Ising model on the strained kagome lattice, with J₁, J₂, J₄ and J₄′

The infinite strained kagome lattice has sites (1,−1), (1,1) of type A and (2,0) of type B, repeated with periods (4,0) and (2,2), with metric R² = x² + 4y². Each site has a spin σ = ±1, and H = Σ J σᵢσⱼ, counting each pair once, with couplings labelled by symmetry class.

class | R² | example | pairs per site
1 | 4 | (−1,1) to (1,1), A–A | 2/3
2 | 5 | (1,1) to (2,0), A–B | 4/3
4 | 16 | (1,−1) to (1,1), A–A, no site at its midpoint | 2/3
4′ | 16 | (−3,1) to (1,1), A–A, a site at its midpoint | 2/3

Bound the ground-state energy per site, E₀, for (J₁, J₂, J₄, J₄′) = (3, 3, 1, 2), (3, 2, −1, 1), (−4, −1, 4, 1) and (3, −2, −1, 1).

With spatial averages C = ⟨σᵢσⱼ⟩, the energy per site is E = (2/3)J₁C₁ + (4/3)J₂C₂ + (2/3)J₄C₄ + (2/3)J₄′C₄′. An inequality that holds in every state of a small cluster can be averaged over all the cluster's symmetry images. That makes it a linear constraint on these moments in any configuration, periodic or not. Below, a, b, c, … are the values on a cluster's sites, in order, and brackets give the classes of their pairs. Each step adds a constraint that the last optimum violates, and minimizes E again. The steps were picked from a wider search, with the final certificate known.

For (3, 3, 1, 2), E = 2C₁ + 4C₂ + (2/3)C₄ + (4/3)C₄′. Term by term, E ≥ −8 at the moments (C₁, C₂, C₄, C₄′) = (−1, −1, −1, −1).
On the triangle a (−1,1), b (1,1), c (0,2) [ab in class 1; ac, bc in 2], ⟨(a+b+c)²⟩ = 3 + 2C₁ + 4C₂ ≥ 1, as the sum is odd, so L₁ = 1 + C₁ + 2C₂ ≥ 0. It was −2 at the last optimum; now linear programming gives E ≥ −4 at (−1, 0, −1, −1).
On the straight row a (−1,1), b (1,1), c (3,1) [ab, bc in 1; ac in 4′], (a+b+c)² ≥ 1 gives L₂ = 1 + 2C₁ + C₄′ ≥ 0. It was −2, but (0, −1/2, −1, −1) still reaches −4.
On (1,−1), (2,0), (1,1) [ab, bc in 2; ac in 4], (a+b+c)² ≥ 1 gives L₃ = 1 + 2C₂ + C₄ ≥ 0. It was −1; now E ≥ −10/3 at (0, −1/2, 0, −1).
The certificate is E + 10/3 = (4/3)L₁ + (1/3)L₂ + (2/3)L₃ + (1 + C₄′), in which no term is negative. From above, a search of periodic cells suggests σ = −1 only where 3x + y ≡ 0, 6 mod 8 (6-site cell). Per cell 2 of 4, 6 of 8, 2 of 4 and 4 of 4 pairs are antiparallel, which matches the optimum, so E₀ = −10/3.
Relative to the ordering energy (a uniformly random configuration’s energy minus this one’s), 10/3, the gap went 140%, 20%, 20%, 0, and dropping one constraint reopens it to 40% (L₁), 20% (L₂) or 20% (L₃). The simpler choice of σ = −1 only where x + y ≡ 0 mod 4 (3-site cell) has moments (−1, 0, −1, 1), so the certificate's nonzero term is 1 + C₄′ = 2, and it lies 2 above the lower bound.

For (3, 2, −1, 1), E = 2C₁ + (8/3)C₂ − (2/3)C₄ + (2/3)C₄′. With L₁ to L₃, E ≥ −8/3 at (0, −1/2, 1, −1).
The certificate is E + 8/3 = (4/3)L₁ + (1/3)L₂ + (2/3)(1 − C₄) + (1/3)(1 + C₄′). Take σ = +1 only where x ≡ 0, 3, 5 mod 8 (12-site cell). Per cell 4 of 8, 12 of 16, 0 of 8 and 8 of 8 pairs are antiparallel, which matches the optimum, so E₀ = −8/3.
Relative to the ordering energy, 8/3, dropping one constraint reopens the gap to 75% (L₁) or 25% (L₂). For general couplings the multipliers are 2J₂/3 on L₁, (J₁ − J₂)/3 on L₂, −2J₄/3 on (1 − C₄) and (J₂ + 2J₄′ − J₁)/3 on (1 + C₄′). Varying J₂ alone, the proof holds for 1 ≤ J₂ ≤ 3. Below 1 the structure is beaten by σ = −1 only where x ≡ 1 mod 4 (6-site cell), with moments (−1, 0, 1, 1).

For (−4, −1, 4, 1), E = −(8/3)C₁ − (4/3)C₂ + (8/3)C₄ + (2/3)C₄′. With L₁ to L₃, E ≥ −22/3 at (1, 1, −1, −1).
On the sites of L₂, (a−b+c)² ≥ 1 gives L₄ = 1 − 2C₁ + C₄′ ≥ 0. It was −2; now E ≥ −6 at (1, 1, −1, 1).
On the sites of L₃, (a−b+c)² ≥ 1 gives L₅ = 1 − 2C₂ + C₄ ≥ 0. It was −2; now E ≥ −14/3 at (1, 0, −1, 1).
The certificate is E + 14/3 = (2/3)L₄ + (2/3)L₅ + (4/3)(1 − C₁) + 2(1 + C₄). Take σ = −1 only where y ≡ 0, 3 mod 4 (6-site cell). Per cell 0 of 4, 4 of 8, 4 of 4 and 0 of 4 pairs are antiparallel, which matches the optimum, so E₀ = −14/3.
Relative to the ordering energy, 14/3, the gap went 57%, 29%, 0, and dropping one constraint reopens it to 29% (L₄) or 29% (L₅). In this structure (2,0) and (0,2) and their periodic copies can each change at no cost, and no two share a term, so the residual entropy is at least (1/3) ln 2 per site.

For (3, −2, −1, 1), E = 2C₁ − (8/3)C₂ − (2/3)C₄ + (2/3)C₄′. With L₁ to L₅, E ≥ −14/3 at (−1, 1, 1, 1).
On the sites of L₁, (a+b−c)² ≥ 1 gives L₆ = 1 + C₁ − 2C₂ ≥ 0. It was −2; now E ≥ −8/3 at (0, 1/2, 1, −1).
The certificate is E + 8/3 = (1/3)L₂ + (4/3)L₆ + (2/3)(1 − C₄) + (1/3)(1 + C₄′). Take σ = −1 only where x ≡ 0, 1, 7 mod 8 (12-site cell). Per cell 4 of 8, 4 of 16, 0 of 8 and 8 of 8 pairs are antiparallel, which matches the optimum, so E₀ = −8/3.
Relative to the ordering energy, 8/3, the gap went 75%, 0, and dropping one constraint reopens it to 25% (L₂) or 75% (L₆). As C₂ = 1/2 + (1/4)L₂ − (1/2)L₆ − (1/4)(1 + C₄′), any configuration within ε of E₀ has 1/2 − (3/4)ε ≤ C₂ ≤ 1/2 + (3/4)ε.

The searches whose results were kept took 0.4 s.